The Ising ferromagnet in a field on a two-dimensional net with coordination 6, from its Lee–Yang zeros

The infinite net has sites A, B and C in each cell (r₁,r₂). The bonds are A–A(0,1), A–B, A–B(1,0), A–C, A–C(0,−1), B–B(0,1), B–C, B–C(−1,0), C–C(0,1) and their translates, where a bare letter means cell 0. Relative to all spins up, each bond of unlike spins has weight u = e^(−2βJ) = 2/3, and each down spin z = e^(−2βh) = 1/3. Bound p = lim (ln Z)/N per site.

Bounds are rounded outwards (lower ones down, upper ones up), and the table's gaps come from the printed numbers.

By Lee and Yang all zeros lie at z = e^(iθ), so p is the mean of g(x) = ½ ln(4/9 + (1/3)x) over x = 2 − 2cos θ in [0, 4], and g's derivatives alternate in sign. The cluster expansion p = Σ bₖzᵏ gives cₖ = ⟨cos kθ⟩ = −k bₖ, and then ⟨x⟩ = 2 − 2c₁, ⟨x²⟩ = 6 − 8c₁ + 2c₂, and so on.

A cell has three sites of coordination 6, nine bonds, four triangles and 13 four-rings. Expanding the density of down spins on Weitz's tree of self-avoiding walks gives:
b₁ = u⁶, so c₁ = −64/729
b₂ = 3u¹⁰ − (7/2)u¹², so c₂ ≈ −0.05010
b₃ = (4/3)u¹² + 11u¹⁴ − 32u¹⁶ + 20u¹⁸, so c₃ ≈ −0.03831
b₄ = (7/3)u¹⁴ + (26/3)u¹⁶ + 29u¹⁸ − (1343/6)u²⁰ + (970/3)u²² − (559/4)u²⁴, so c₄ ≈ −0.03364
b₅ = (14/3)u¹⁶ + (47/3)u¹⁸ + (70/3)u²⁰ − (35/3)u²² − (3766/3)u²⁴ + (10277/3)u²⁶ − 3294u²⁸ + (16378/15)u³⁰, so c₅ ≈ −0.03039
b₆ = (2/3)u¹⁶ + (23/3)u¹⁸ + (106/3)u²⁰ + (121/3)u²² − (319/3)u²⁴ − (2114/3)u²⁶ − (31537/6)u²⁸ + 28305u³⁰ − (141581/3)u³² + (102098/3)u³⁴ − 9161u³⁶, so c₆ ≈ −0.02828
The next cₖ are about −0.0262, −0.0245.

For k = 0, 1, …, the moments mₖ = ⟨xᵏ⟩ begin 1, 1586/729, 3508646/531441, then about 22.1092, 77.5729, 279.685. The means of (4 − x)xᵏ begin 1330/729, 1116130/531441, then about 4.29934, 10.8639, 30.6065. These means, and the rules and series below, use the unrounded cₖ.

A Gauss, Radau or Lobatto rule replaces the spectrum by a few weighted nodes with the same moments up to order K, fixing none, one or both ends of x's range as nodes. The others are the roots of a polynomial that is orthogonal under the weight which vanishes at those ends. The rule integrates a Hermite interpolant of g, whose remainder has one sign, so rules with a node at 0 give lower bounds and the others upper bounds.
K = 1: Lobatto gives (665/1458) g(0) + (793/1458) g(4) ≈ −0.185 + 0.156, so p ≥ −0.029.
   Gauss gives g(1586/729), so p ≤ 0.079.
K = 2: Radau gives 0.2831 g(0) + 0.7169 g(3.035) ≈ −0.1148 + 0.1347, so p ≥ 0.019.
   Radau gives 0.64041 g(1.1512) + 0.3596 g(4) ≈ −0.06037 + 0.10345, so p ≤ 0.044.
K = 3: Lobatto gives 0.19962 g(0) + 0.52534 g(2.0471) + 0.27504 g(4) ≈ −0.08094 + 0.03136 + 0.07912, so p ≥ 0.0295.
   Gauss, from the roots of x² − 4.14436x + 2.41426, gives 0.4623 g(0.7012) + 0.537711 g(3.44319) ≈ −0.08977 + 0.12504, so p ≤ 0.0353.
K = 4: Radau, from the roots of x² − 5.0526x + 5.1705, gives 0.1509 g(0) + 0.4107 g(1.426) + 0.4384 g(3.627) ≈ −0.0612 − 0.0172 + 0.1102, so p ≥ 0.0318.
   Radau, from the roots of x² − 3.1433x + 1.2619, gives 0.3575 g(0.4725) + 0.4238 g(2.671) + 0.2187 g(4) ≈ −0.0907 + 0.0612 + 0.0629, so p ≤ 0.0334.

Gaps are relative to the last row's midpoint, p ≈ 0.0327.
K | p ≥ | p ≤ | gap/p
5 | 0.03243 | 0.03286 | 1.3%
6 | 0.03259 | 0.03272 | 0.40%
7 | 0.032639 | 0.032674 | 0.11%
8 | 0.032652 | 0.032663 | 0.034%
These rules and 8 exact moments took 3 s. Up to K = 1 the lower rules don't beat the trivial p ≥ 0. The cluster expansion begins with about 0.02926 + 0.002783 + 0.0004730 + 0.0001038 ≈ 0.03262. Over a range of z, until the bounds grow wide, K = 8 gives:
z | p ≥ | p ≤
1/10 | 0.009043 | 0.009044
1/4 | 0.023752 | 0.023754
1/3 | 0.032652 | 0.032663
1/2 | 0.05238 | 0.05276
3/4 | 0.083 | 0.097

The magnetization is M = ⟨(8/9)/(4/9 + (1/3)x)⟩. That function's derivatives have the opposite signs, so the K = 8 rules swap sides and give 0.92622 ≤ M ≤ 0.92641. Using only |cₖ| ≤ 1 beyond order 8 would leave a gap of 1.6×10⁻⁵ in p, 1.5 times the one in the row K = 8.